Closed-form bounds for a C₂₀H₁₄ hydrocarbon with three hexagons and one octagon in the Hubbard model

The molecule is C₂₀H₁₄, with the SMILES C1=CC2=CC=CC=C2C=C2C=C3C=CC=CC3=CC2=C1. Its 20 carbons, numbered in that order, have one π orbital each, and the 23 bonds are 1–2–…–20, 1–20, 3–8, 10–19 and 12–17. The Hamiltonian is H = −t Σ hᵢⱼ + U Σ nᵢ↑nᵢ↓, where hᵢⱼ = Σσ (c†ᵢσ cⱼσ + h.c.) hops along a bond. Here t = 1 and U = 4, so energies are in units of t.

We bracket E₀, the lowest energy of this finite lattice model with 20 π electrons, from the bond graph and its spectrum. Working figures are rounded, while bounds come from interval arithmetic.

Bounds are rounded outwards (lower ones down, upper ones up), and working figures to the nearest. Gaps and percentages come from the printed bounds, and a percentage after “at least” is rounded down.

The graph is bipartite, with the 10 atoms 1, 3, 5, 7, 9, 11, 13, 15, 17 and 19 on one sublattice and 10 on the other, so by Lieb's theorem the ground state has spin 0. Its adjacency matrix A has no zero eigenvalues, and the eigenvalues are ±x, where y = x² solves y¹⁰ − 23y⁹ + 221y⁸ − … + 1 = 0. So x = 2.4322, 2.2225, 1.8648, 1.6133, 1.3824, 1.2408, 1.1579, 0.9328, 0.6327 and 0.0525. Dropping the repulsion gives E₀ ≥ −2Σx ≥ −27.064.

At half filling the repulsion equals 2Σ(nᵢ − 1)². Shared equally among each atom's bonds, it leaves 23 dimers, whose lowest states are singlets at w/2 − √(w²/4 + 4), with w the mean of 4/degree over the two ends.

degrees | bonds | w | energy ≥
2 and 2 | 8 | 2 | −1.2361
2 and 3 | 12 | 5/3 | −1.3334
3 and 3 | 3 | 4/3 | −1.4416

These add up to −30.2144, worse than dropping the repulsion. Give each atom all of its repulsion and half of each hop. Its d neighbours act as one orbital with hopping √d/2, so that star's lowest energy is 1 − √(1 + d). With 14 of degree 2 and six of degree 3, E₀ ≥ −14×0.7321 − 6×1.0000 = −16.2494.

Langer and Mattis's bound splits H − 20 by spin, into two copies of Tσ + Σsᵢ(nᵢσ − ½), where Tσ is one spin's hopping and sᵢ = 2nᵢ,−σ − 1 = ±1 is conserved. With s the diagonal matrix of those signs, each is at least −½tr√(A² + 1 − (As + sA)). Changing sign on one sublattice reverses only the last term, so by concavity it can be dropped:
E₀ ≥ 20 − tr√(A² + 1) ≈ 20 − 2(2.6298 + 2.4371 + 2.1160 + 1.8981 + 1.7062 + 1.5936 + 1.5299 + 1.3675 + 1.1833 + 1.0014) = −14.9258, and the certified bound is E₀ ≥ −14.926.

For upper bounds, let the two spins fill the negative levels of −A with opposite staggered potentials ±Δ. At Δ = 1.5, with ω = √(x² + Δ²), each eigenvalue ±x contributes −x²/ω to the hopping energy and Δ/ω to the total staggered moment.

x | eigenvalues | ω | x²/ω | Δ/ω
2.4322 | 2 | 2.8576 | 2.0701 | 0.5249
2.2225 | 2 | 2.6813 | 1.8422 | 0.5594
1.8648 | 2 | 2.3932 | 1.4531 | 0.6268
1.6133 | 2 | 2.2029 | 1.1815 | 0.6809
1.3824 | 2 | 2.0399 | 0.9368 | 0.7353
1.2408 | 2 | 1.9467 | 0.7909 | 0.7705
1.1579 | 2 | 1.8949 | 0.7075 | 0.7916
0.9328 | 2 | 1.7664 | 0.4926 | 0.8492
0.6327 | 2 | 1.6280 | 0.2459 | 0.9214
0.0525 | 2 | 1.5009 | 0.0018 | 0.9994

The hopping energy is −19.4448, and the moment per atom is m = 0.74594. Each atom's double occupancy is (1 − mᵢ²)/4, and uneven moments only lower the total, so this spin-density wave's repulsion is at most 20(1 − m²) ≈ 8.8715, and E₀ ≤ −10.573. A self-consistent unrestricted determinant reaches −10.603, with |n↑ − n↓| = 0.78 (2, 9, 20), 0.77 (1, 4, 7, 11, 13, 16, 18), 0.76 (5, 6, 14, 15), 0.68 (3, 8, 10, 19) and 0.67 (12, 17) on the atoms in brackets.

The free determinant Φ can also be mixed with Σ(nᵢ↑ − ½)(nᵢ↓ − ½)Φ. Φ's bond orders pᵢⱼ = (sign A)ᵢⱼ run from 0.411 on 19–20 to 0.762 on 1–20. Before rounding, they have Σp⁴ = 3.431 over all pairs and Σp³ = 5.161 over bonds. By Wick's theorem the new state has norm² v = (20 + 2×3.431)/16 = 1.679, and lies (27.064 + 2×5.161)/(4v) = 5.567 above Φ. This two-state mixture has about −7.064 + 2.7835 − √(2.7835² + 16v), and gives E₀ ≤ −10.163.

A product of singlets puts the six-electron ground state on the hexagons {3, 4, 5, 6, 7, 8} and {10, 11, 12, 17, 18, 19} (at most −3.6687 each) and the two-electron one on 1–20, 13–14 and 15–16 (2 − √8 = −0.8284 each), and leaves one electron on each of atoms 2 and 9. The other eight bonds average to zero, so E₀ ≤ −9.822.

With the unrestricted determinant, −14.926 ≤ E₀ ≤ −10.603, a gap of 41% of that state's binding energy from separate atoms. A matrix-product state of bond dimension 200 reaches −12.781, so at least 50% of that gap is on the upper side. Redoing the closed-form constructions at other U, with Δ retuned (to 0, the free determinant, for U ≤ 0.5), gives:

U | E₀ ≥ | ≤ spin-density wave | ≤ two-state mixture | ≤ product of singlets | gap to the best of these
0.5 | −24.840 | −24.563 | −24.638 | −19.847 | 0.82%
1 | −22.905 | −22.071 | −22.350 | −17.886 | 2.5%
2 | −19.635 | −17.289 | −18.083 | −14.527 | 8.6%
8 | −9.689 | −5.621 | 4.988 | −5.512 | 72%
16 | −5.452 | −2.858 | 34.803 | −2.859 | 91%